Bounds on ground-state correlations in the Hubbard model with exchange on the chain at n = 1

Spin-½ electrons move on an infinite one-dimensional lattice. The bonds are j–(j+1). Each site has two bonds.

  H = Σ_bonds [−t T_ij + J S_i·S_j] + Σ_sites (U/2) q_i²,

with T_ij = Σ_σ (c†_iσ c_jσ + h.c.), q_i = n_i − 1 and S_i the spin at i. Here t = 1, J = −1 and U = 4. There is n = 1 electron per site, and e is the ground-state energy per site. What can be proved about ⟨q_0²⟩ and ⟨T_01⟩ and about other local means, in any ground state averaged over the translations and point symmetries of H?

Bounds and proved ranges are rounded outwards (lower ends down, upper ends up), and a tiny safety margin can shift even round values. Percentages and ratios come from the printed numbers.

Averaging also over spin rotations and the particle–hole symmetry changes none of the means bounded here. The state's expectation values (moments) have the given density, and obey four more kinds of constraint. Minimizing and maximizing a mean over all symmetric moments that do so is a semidefinite program, whose dual certifies the range.

Positivity: ⟨O†O⟩ ≥ 0 for every O on one bond, and for all linear combinations of the following. Operators are taken from windows: those of radius 0 to 9, counted in bonds, around the sites 0 1 2 3 4 5 hold 6, 8, 10, 12, …, 22 and 24 sites. The largest supplies c_i; b_i. That of radius 6 supplies S_i; {n_i, n_i²}; c_i c_i; c†_i c_j; c_i c_j; q_i c_j; S_i c_j; c†_i c_j c_j; S_i S_j. Here a pair i, j is a bond; b_iσ = (2n_i,−σ − 1)c_iσ. Adjoints and all spin components are included. Positivity is also imposed for all O on the sites 0 1 2 3. These involve 800 moments and give e ≥ −0.3081.

Energy: a ground state lies below every trial state. Uncorrelated sites, filled at random so as to minimize just the on-site terms, have energy 0. A Hartree–Fock state (local spins up to 0.42, a net spin of 0.31 per site) gives e ≤ −0.2566. Matrix-product states of bond dimension 16, 40 and 100 give e ≤ −0.2817, −0.2827 and −0.2828. So the moments' energy is held below −0.2828.

Stationarity: ⟨[H, O]⟩ = 0 for every number-conserving O. A search among O of low degree gave four independent equations with no new moments, raising the bound to −0.3075.

Stability: the state is a ground state of H − μN for some chemical potential μ, so ⟨O†[H − μN, O]⟩ ≥ 0. This is imposed for linear combinations of one-site operators from the window of radius 6. Particle–hole symmetry allows μ = 0, so they may add or remove particles. For Hermitian O it is the sum rule ⟨[O, [H, O]]⟩ ≥ 0:
  O = q_0 gives 2⟨T_01⟩ ≥ 0;
  O = Sᶻ_0 gives 0.5⟨T_01⟩ + (4/3)⟨S_0·S_1⟩ ≥ 0.

The table has the proved ranges as constraints are added, and then as some are weakened again.
constraints | ⟨q_0²⟩ | ⟨T_01⟩ | seconds
single bonds and energy | 0.018 to 0.674 | 0.131 to 2.000 | <0.1
positivity and energy | 0.140 to 0.360 | 0.591 to 1.210 | 5
+ stationarity | 0.157 to 0.336 | 0.614 to 1.173 | 5
+ stability | 0.157 to 0.336 | 0.614 to 1.173 | 5
all four, with the mean-field ceiling −0.2566 | 0.031 to 0.358 | 0.123 to 1.182 | 6
no energy ceiling | 0.000 to 0.365 | −0.001 to 1.182 | 5
no energy ceiling and no stability | 0.000 to 1.000 | −1.175 to 1.183 | 4
For ⟨q_0²⟩, stationarity narrows the range by 19%. With no ceiling it is 2.0 times as wide, and there stability cuts 64% of the range. For ⟨T_01⟩, stationarity narrows the range by 10%. With no ceiling it is 2.1 times as wide, and there stability cuts 50% of the range.

With all constraints, and P_ij = c†_i↑ c†_i↓ c_j↓ c_j↑ + h.c., the proved ranges are these, beside uncertified values.
mean | bonds apart | proved range | best trial state | mean field
⟨q_0²⟩ | 0 | 0.157 to 0.336 | 0.287 | 0.139
⟨T_01⟩ | 1 | 0.614 to 1.173 | 1.108 | 0.547
⟨T_03⟩ | 3 | −0.486 to 0.360 | −0.288 | 0.084
⟨S_0·S_1⟩ | 1 | −0.288 to −0.017 | −0.252 | −0.012
⟨S_0·S_2⟩ | 2 | −0.215 to 0.169 | 0.070 | 0.183
⟨S_0·S_3⟩ | 3 | −0.494 to 0.168 | −0.090 | 0.010
⟨S_0·S_4⟩ | 4 | −0.504 to 0.250 | 0.052 | 0.180
⟨q_0 q_1⟩ | 1 | −0.130 to −0.062 | −0.110 | −0.059
⟨q_0 q_2⟩ | 2 | −0.044 to 0.002 | −0.017 | −0.009
⟨q_0 q_3⟩ | 3 | −0.068 to 0.056 | −0.007 | −0.001
⟨q_0 q_4⟩ | 4 | −0.068 to 0.063 | −0.004 | −0.0002
⟨P_01⟩ | 1 | 0.062 to 0.122 | 0.110 | 0.059
⟨P_02⟩ | 2 | −0.040 to −0.002 | −0.017 | −0.009
⟨P_03⟩ | 3 | −0.049 to 0.065 | 0.007 | 0.001

The sign of the spin correlation is antiferromagnetic for ⟨S_0·S_1⟩, and left open for ⟨S_0·S_2⟩, ⟨S_0·S_3⟩ and ⟨S_0·S_4⟩. The ranges exclude the mean-field value of ⟨q_0²⟩, ⟨T_01⟩, ⟨S_0·S_1⟩, ⟨S_0·S_2⟩, ⟨q_0 q_1⟩ and ⟨P_01⟩. The energy itself is known to 8.7% of the 0.2828 gained over the uncorrelated sites: −0.3075 ≤ e ≤ −0.2828.